Ten impenetrable particles of unequal masses

Point particles of masses 1, 6, 6, 2, 1, 6, 3, 1, 6 and 2 keep that order in a hard box of length 1. H = −Σ(1/mᵢ)∂ᵢ², and ψ vanishes at every contact, so this is a billiard in a 10-simplex. Bound its ground energy E, in units of π².

Bounds are rounded outwards (lower ones down, upper ones up). Percentages come from the printed bounds.

Equal masses m are free fermions with E = 385/m, and adding mass lowers E, so 385/6 ≤ E ≤ 385.

Let s₀, …, s₁₀ be the gaps. Their product φ is positive, and its local energy Hφ/φ, whose minimum is a lower bound (Barta), is 2/(s₀s₁) + 1/(3s₁s₂) + 1/(3s₂s₃) + 1/(s₃s₄) + 2/(s₄s₅) + 1/(3s₅s₆) + 2/(3s₆s₇) + 2/(s₇s₈) + 1/(3s₈s₉) + 1/(s₉s₁₀). Apply AM–GM with the weights (8, 2, 3, 4, 7, 2, 4, 7, 2, 6)/45. The resulting monomial is least at s = (8, 10, 5, 7, 11, 9, 6, 11, 9, 8, 6)/90, so π²E ≥ 8×45³/(5⁵·6¹²·7²¹·8²⁸·9¹⁸·10¹⁰·11²²·12¹⁶·18³)^(1/45), or E ≥ 111.3.

Dropping the kinetic energy of every (k + 1)-th particle turns it into a wall that may stand anywhere. A block between walls costs e/length², and by Hölder the blocks together cost at least (Σ∛e)³. Unequal blocks are triangles and tetrahedra, certified by finite elements. Their e and all cube roots are rounded down.

k | frozen particles | blocks' masses and e | cost
1 | 1, 3, 5, 7, 9 | (6) 1/6; (2) 1/2; (6) 1/6; (1) 1; (2) 1/2 | (0.550 + 0.793 + 0.550 + 1 + 0.793)³ ≥ 50.08
1 | 2, 4, 6, 8, 10 | (1) 1; (6) 1/6; (1) 1; (3) 1/3; (6) 1/6 | (1 + 0.550 + 1 + 0.693 + 0.550)³ ≥ 54.56
2 | 1, 4, 7, 10 | (6, 6) 5/6; (1, 6) 2.475; (1, 6) 2.475 | (0.941 + 1.352 + 1.352)³ ≥ 48.42
2 | 2, 5, 8 | (1) 1; (6, 2) 1.555; (6, 3) 1.214; (6, 2) 1.555 | (1 + 1.158 + 1.066 + 1.158)³ ≥ 84.14
2 | 3, 6, 9 | (1, 6) 2.475; (2, 1) 3.643; (3, 1) 3.111; (2) 1/2 | (1.352 + 1.538 + 1.459 + 0.793)³ ≥ 135.9
3 | 1, 5, 9 | (6, 6, 2) 3.665; (6, 3, 1) 6.090; (2) 1/2 | (1.541 + 1.826 + 0.793)³ ≥ 71.99
3 | 2, 6, 10 | (1) 1; (6, 2, 1) 6.832; (3, 1, 6) 5.925 | (1 + 1.897 + 1.809)³ ≥ 104.2
3 | 3, 7 | (1, 6) 2.475; (2, 1, 6) 6.729; (1, 6, 2) 7.398 | (1.352 + 1.887 + 1.948)³ ≥ 139.5
3 | 4, 8 | (1, 6, 6) 5.220; (1, 6, 3) 6.416; (6, 2) 1.555 | (1.734 + 1.858 + 1.158)³ ≥ 107.1

Each particle moves in k of its k + 1 rows, so E ≥ 50.08 + 54.56 ≥ 104.6, E ≥ (48.42 + 84.14 + 135.9)/2 ≥ 134.2 and E ≥ (71.99 + 104.2 + 139.5 + 107.1)/3 ≥ 140.9. From above, try Πsᵃ, with a power a for each gap.

gap | adjacent Σ1/m | a | Σ(1/m)/(2a − 1) | mean s
s₀ | 1 | 3/2 | 1/2 | 4/42 = 0.095
s₁ | 1 + 1/6 = 7/6 | 3/2 | 7/12 | 4/42 = 0.095
s₂ | 1/6 + 1/6 = 1/3 | 1 | 1/3 | 3/42 = 0.071
s₃ | 1/6 + 1/2 = 2/3 | 5/4 | 4/9 | 3.5/42 = 0.083
s₄ | 1/2 + 1 = 3/2 | 7/4 | 3/5 | 4.5/42 = 0.107
s₅ | 1 + 1/6 = 7/6 | 3/2 | 7/12 | 4/42 = 0.095
s₆ | 1/6 + 1/3 = 1/2 | 5/4 | 1/3 | 3.5/42 = 0.083
s₇ | 1/3 + 1 = 4/3 | 7/4 | 8/15 | 4.5/42 = 0.107
s₈ | 1 + 1/6 = 7/6 | 3/2 | 7/12 | 4/42 = 0.095
s₉ | 1/6 + 1/2 = 2/3 | 5/4 | 4/9 | 3.5/42 = 0.083
s₁₀ | 1/2 | 5/4 | 1/3 | 3.5/42 = 0.083

With Σ(2a + 1) = 42 and the fourth column's sum, Dirichlet's integral gives π²E ≤ 41×40×(949/180)/4. A polynomial factor improves on it:

degree | terms | E ≤ | excess over 140.9 | time
0 | 1 | 219.1 | 56% | 9 ms
1 | 11 | 217.2 | 54% | 10 ms
2 | 66 | 197.1 | 40% | 20 ms
3 | 286 | 192.4 | 37% | 0.3 s

So 140.9 ≤ E ≤ 192.4, where the lower bound is that of k = 3. The last trial state has the mean gaps (0.094, 0.099, 0.068, 0.085, 0.111, 0.101, 0.077, 0.106, 0.100, 0.083, 0.076).